A lower bound from overlapping impurity models for a 12-site piece of the triangular lattice in the Hubbard model

The sites, with one orbital each, lie on a triangular grid:

           1   2
 3   4   5   6   7
   8           9  10
            11  12

The 19 nearest-neighbour bonds are 1–2, 3–4–5–6–7, 9–10, 11–12, 1–5, 1–6, 2–6, 2–7, 3–8, 4–8, 6–9, 7–9, 7–10, 9–11, 9–12 and 10–12. The Hamiltonian is H = −t Σ hᵢⱼ + U Σ nᵢ↑nᵢ↓, where hᵢⱼ = Σσ (c†ᵢσ cⱼσ + h.c.) hops along a bond. Here t = 1 and U = 2, so energies are in units of t.

We bound E₀, the lowest energy of this finite lattice model with 12 electrons, by writing H as small impurity models plus free electrons.

Bounds are rounded outwards (lower ones down, upper ones up). Gaps and their percentages come from the printed numbers.

The one-electron levels are −3.654, −2.443, −2.008, −0.794, −0.105, 0.299, 0.820, 1, 1.279, 1.593, 1.914 and 2.100, so 12 free electrons close a shell below a gap of 0.521. The best determinant found, which breaks spin symmetry with |n↑ − n↓| up to 0.21, gives −11.257 and a Lanczos vector of spin 0 over 853,776 determinants gives E₀ ≤ −11.971. The difference, 0.714, serves as the correlation energy.

Let P be the spin-summed density matrix of free electrons at a temperature τ. For τ = 1, the best of seven tried for single sites, the chemical potential is 0.21 and the occupations, each rounded from its full value, are 1.96, 1.87, 1.80, 1.46, 1.15, 0.95, 0.70, 0.62, 0.51, 0.40, 0.31 and 0.26. In P, site i is tied to just one other orbital, its bath fᵢ ∝ Σ Pᵢⱼcⱼ over j ≠ i. Since 2n↑n↓ = (n − 1)² + (n − 1), we take from H, for each site, the two-orbital piece (nᵢ − 1)² − vΣσ(c†ᵢσfᵢσ + h.c.) + a(nᵢ − 1) + b(Σσ f†ᵢσfᵢσ − 1), with fᵢ normalized. What remains has no interaction, and the lowest energies of all the parts add up to a lower bound, although the fᵢ overlap. A piece's lowest energy is taken over all electron numbers. Below, fᵢ is row i of 100P, rounded and without its smallest entries, for the first of the equivalent sites; v, a and b are tuned; and the slack is the piece's mean in the symmetry-averaged trial state less its bound.

sites | fᵢ ∝ | v | a | b | energy ≥ | slack
1 | 35c₅ + 34c₂ + 32c₆ − 7c₇ − 6c₉ − 4c₁₀ − 2c₃ − 2c₄ − 2c₈ | 0.49 | −0.37 | −0.41 | −0.6045 | 0.085
2 | 34c₁ + 33c₇ + 30c₆ − 7c₅ − 6c₉ − 4c₄ − 4c₁₀ − 4c₁₂ − 2c₁₁ | 0.45 | −0.36 | −0.36 | −0.5327 | 0.126
3, 8 | 40c₈ + 37c₄ − 3c₅ − 2c₁ − 2c₆ | 0.55 | −0.31 | −0.49 | −0.7139 | 0.072
4 | 37c₃ + 37c₅ + 37c₈ − 4c₂ − 2c₁ − 2c₆ | 0.55 | −0.29 | −0.51 | −0.7214 | 0.113
5 | 37c₄ + 35c₁ + 32c₆ − 7c₂ − 7c₇ − 3c₃ − 3c₈ − 2c₉ − 2c₁₀ | 0.6 | −0.61 | −0.5 | −0.8021 | 0.064
6 | 32c₁ + 32c₅ + 30c₂ + 30c₇ + 29c₉ − 6c₁₀ − 6c₁₂ − 2c₃ − 2c₄ − 2c₈ − 2c₁₁ | 0.64 | −0.31 | −0.64 | −0.8980 | 0.104
7 | 33c₂ + 33c₁₀ + 30c₆ + 30c₉ − 7c₁ − 7c₅ − 7c₁₁ − 7c₁₂ | 0.59 | −0.41 | −0.53 | −0.7841 | 0.092
9 | 34c₁₁ + 32c₁₂ + 30c₇ + 30c₁₀ + 29c₆ − 6c₁ − 6c₂ − 2c₅ | 0.76 | −0.4 | −0.78 | −1.1239 | 0.072
10 | 34c₁₂ + 33c₇ + 30c₉ − 7c₁₁ − 6c₆ − 4c₁ − 4c₂ − 2c₅ | 0.51 | −0.6 | −0.39 | −0.6436 | 0.083
11 | 37c₁₂ + 34c₉ − 7c₇ − 7c₁₀ − 2c₂ − 2c₆ | 0.47 | −0.56 | −0.35 | −0.5723 | 0.091
12 | 37c₁₁ + 34c₁₀ + 32c₉ − 7c₇ − 6c₆ − 4c₂ | 0.57 | −0.47 | −0.49 | −0.7449 | 0.066

The 12 pieces add up to at least −8.8553. H's one-body matrix less theirs has eigenvalues e = −0.184, 0.613, 0.623, 0.696, 0.767, 0.769, 0.771, 0.776, 1.149, 1.364, 1.733 and 1.862, and the remainder is Σ e(n − 1) over those orbitals. With 12 electrons Σ e(n − 1) is at least −4.371, so E₀ ≥ −4.371 − 8.8553 = −13.2263. The 12 pieces' slacks add up to 1.040, which is 83% of the 1.2553 between this and the upper bound. The pieces take so much hopping that the gap at the Fermi level shrinks from 0.521 to almost nothing in the remainder.

With P unrounded, τ sets how far the baths reach. A piece can also be a bond with its baths (orthogonalized to it and each other), any one-body terms and tuned shares of U. Each bound is found and verified in about 0.2 s for sites and 1.8 s for bonds, and gaps are shares of the correlation energy.

τ | neighbours' share of Σ Pᵢⱼ², i ≠ j | E₀ ≥ from 12 sites | gap | E₀ ≥ from 19 bonds | gap
0.1 | 78% | −13.760 | 251% | −12.520 | 77%
0.2 | 82% | −13.536 | 219% | −12.586 | 86%
0.3 | 85% | −13.379 | 197% | −12.589 | 87%
0.5 | 91% | −13.272 | 182% | −12.556 | 82%
0.7 | 95% | −13.225 | 176% | −12.544 | 80%
1 | 97% | −13.198 | 172% | −12.556 | 82%
2 | 99.7% | −13.237 | 177% | −12.631 | 92%

Without baths, the bounds and gaps are −16.907 (691%) for sites, −15.958 (558%) for bonds and −14.004 (285%) for triples. At best, −12.520 ≤ E₀ ≤ −11.971. At other U, the best of those temperatures give:

U | best determinant | E₀ ≤ | τ | E₀ ≥ from sites | gap | τ | E₀ ≥ from bonds | gap
0.5 | −15.8620 | −15.9061 | 0.1 | −16.0630 | 356% | 0.1 | −15.9524 | 105%
1 | −14.321 | −14.498 | 0.2 | −15.041 | 307% | 0.1 | −14.651 | 86%
4 | −6.544 | −8.156 | 1 | −10.549 | 148% | 1 | −9.313 | 72%
8 | −3.445 | −4.605 | 2 | −7.487 | 248% | 2 | −5.781 | 101%